Ising model on the simple cubic lattice, with J₁, J₃ and Y

The infinite simple cubic lattice consists of the integer points (x, y, z), with metric R² = x² + y² + z². Each site has a spin σ = ±1, and H = Σ J σᵢσⱼ + Σ Y σᵢσⱼσₖσₗ, counting each pair once, with couplings labelled by symmetry class. Y acts on every image of the square (0,0,0), (1,0,0), (0,1,0), (1,1,0) (3 per site).

class | R² | example | pairs per site
1 | 1 | (0,0,0) to (1,0,0) | 3
3 | 3 | (0,0,0) to (1,1,1) | 4

Bound the ground-state energy per site, E₀, for (J₁, J₃, Y) = (−4, 2, 1) and (3, −1, 1).

With spatial averages C = ⟨σᵢσⱼ⟩ and U = ⟨σᵢσⱼσₖσₗ⟩, the energy per site is E = 3J₁C₁ + 4J₃C₃ + 3YU. An inequality that holds in every state of a small cluster can be averaged over all the cluster's symmetry images. That makes it a linear constraint on these moments in any configuration, periodic or not. Below, a, b, c, … are the values on a cluster's sites, in order, and brackets give the classes of their pairs. Each step adds a constraint that the last optimum violates, and minimizes E again. The steps were picked from a wider search, with the final certificate known.

For (−4, 2, 1), E = −12C₁ + 8C₃ + 3U. Term by term, E ≥ −23 at the moments (C₁, C₃, U) = (1, −1, −1).
On the tetrahedron a (1,1,0), b (1,0,0), c (0,0,0), d (0,0,1) [ab, bc, cd in class 1; da in 3], one of a = b, b = c, c = d, d ≠ a must fail. Their failure rates obey 3(1 − C₁)/2 + (1 + C₃)/2 ≥ 1, or L₁ = 2 − 3C₁ + C₃ ≥ 0. It was −2 at the last optimum; now linear programming gives E ≥ −15 at (1/3, −1, −1).
On the square a (0,0,0), b (1,0,0), c (0,1,0), d (1,1,0), add these lines, whose means follow the arrows:
  −(ab + ac + bd + cd) → −4C₁
  2abcd → 2U
Over 2⁴ states the least sum is −2, so L₂ = 1 − 2C₁ + U ≥ 0. It was −2/3; now E ≥ −13 at (1/3, −1, −1/3).
On a (0,0,0), b (1,0,0), c (0,1,0), d (1,1,0), e (0,0,1), add:
  −2(ab + ac + ae) − 3(bd + cd) → −12C₁
  4de → 4C₃
  2bc − (be + ce) → 0, in a further class 2, with R² = 2
  2abcd → 2U
Over 2⁵ states the least sum is −6, so L₃ = 3 − 6C₁ + 2C₃ + U ≥ 0. It was −4/3; now E ≥ −11 at (0, −1, −1).
The certificate is E + 11 = (3/2)L₂ + (3/2)L₃ + 5(1 + C₃), in which no term is negative. From above, a search of periodic cells suggests σ = −1 only at (0,0,0), (1,0,0), (0,1,0), (0,0,1), with periods (2,0,0), (0,2,0), (0,0,2) (8-site cell). Per cell 12 of 24 and 32 of 32 pairs are antiparallel, which matches the optimum, so E₀ = −11.
Relative to the ordering energy (a uniformly random configuration’s energy minus this one’s), 11, the gap went 109%, 36%, 18%, 0, and dropping one constraint reopens it to 18% (L₃). Dropping just L₂ costs nothing. For general couplings the multipliers are (3J₁ + 18Y)/4 on L₂, (−3J₁ − 6Y)/4 on L₃ and (3J₁ + 8J₃ + 6Y)/2 on (1 + C₃). Varying J₃ alone, the proof holds for J₃ ≥ 3/4. Below 3/4 the structure is beaten by σ = +1 everywhere, with moments (1, 1, 1).

For (3, −1, 1), E = 9C₁ − 4C₃ + 3U. With L₁ to L₃, E ≥ −16 at (−1, 1, −1).
On the tetrahedron a (1,1,0), b (0,0,1), c (0,0,0), d (1,0,0) [bc, cd, da in 1; ab in 3], one of a = b, b ≠ c, c ≠ d, d ≠ a must fail. Their failure rates obey (1 − C₃)/2 + 3(1 + C₁)/2 ≥ 1, or L₄ = 2 + 3C₁ − C₃ ≥ 0. It was −2; now E ≥ −10 at (−1/3, 1, −1).
On the sites of L₂, add:
  ab + ac + bd + cd → 4C₁
  2abcd → 2U
Over 2⁴ states the least sum is −2, so L₅ = 1 + 2C₁ + U ≥ 0. It was −2/3; now E ≥ −8 at (−1/3, 1, −1/3).
On the sites of L₃, add:
  3(bd + cd) + 2(ab + ac + ae) → 12C₁
  −4de → −4C₃
  2bc − (be + ce) → 0, in class 2
  2abcd → 2U
Over 2⁵ states the least sum is −6, so L₆ = 3 + 6C₁ − 2C₃ + U ≥ 0. It was −4/3; now E ≥ −7 at (0, 1, −1).
The certificate is E + 7 = (9/4)L₅ + (3/4)L₆ + (5/2)(1 − C₃). Take σ = −1 only at (0,0,0), with periods (1,1,1), (1,−1,1), (−1,1,1) (4-site cell). Per cell 6 of 12 and 0 of 16 pairs are antiparallel, which matches the optimum, so E₀ = −7.
Relative to the ordering energy, 7, the gap went 129%, 43%, 14%, 0, and dropping one constraint reopens it to 14% (L₆). Dropping just L₅ costs nothing. The simpler choice of σ = −1 only where y + z ≡ 0 mod 2 (2-site cell) has moments (−1/3, 1, 1), so the certificate's nonzero term is L₅ = 4/3, and it lies (9/4)·(4/3) = 3 above the lower bound.

The searches whose results were kept took 1 s.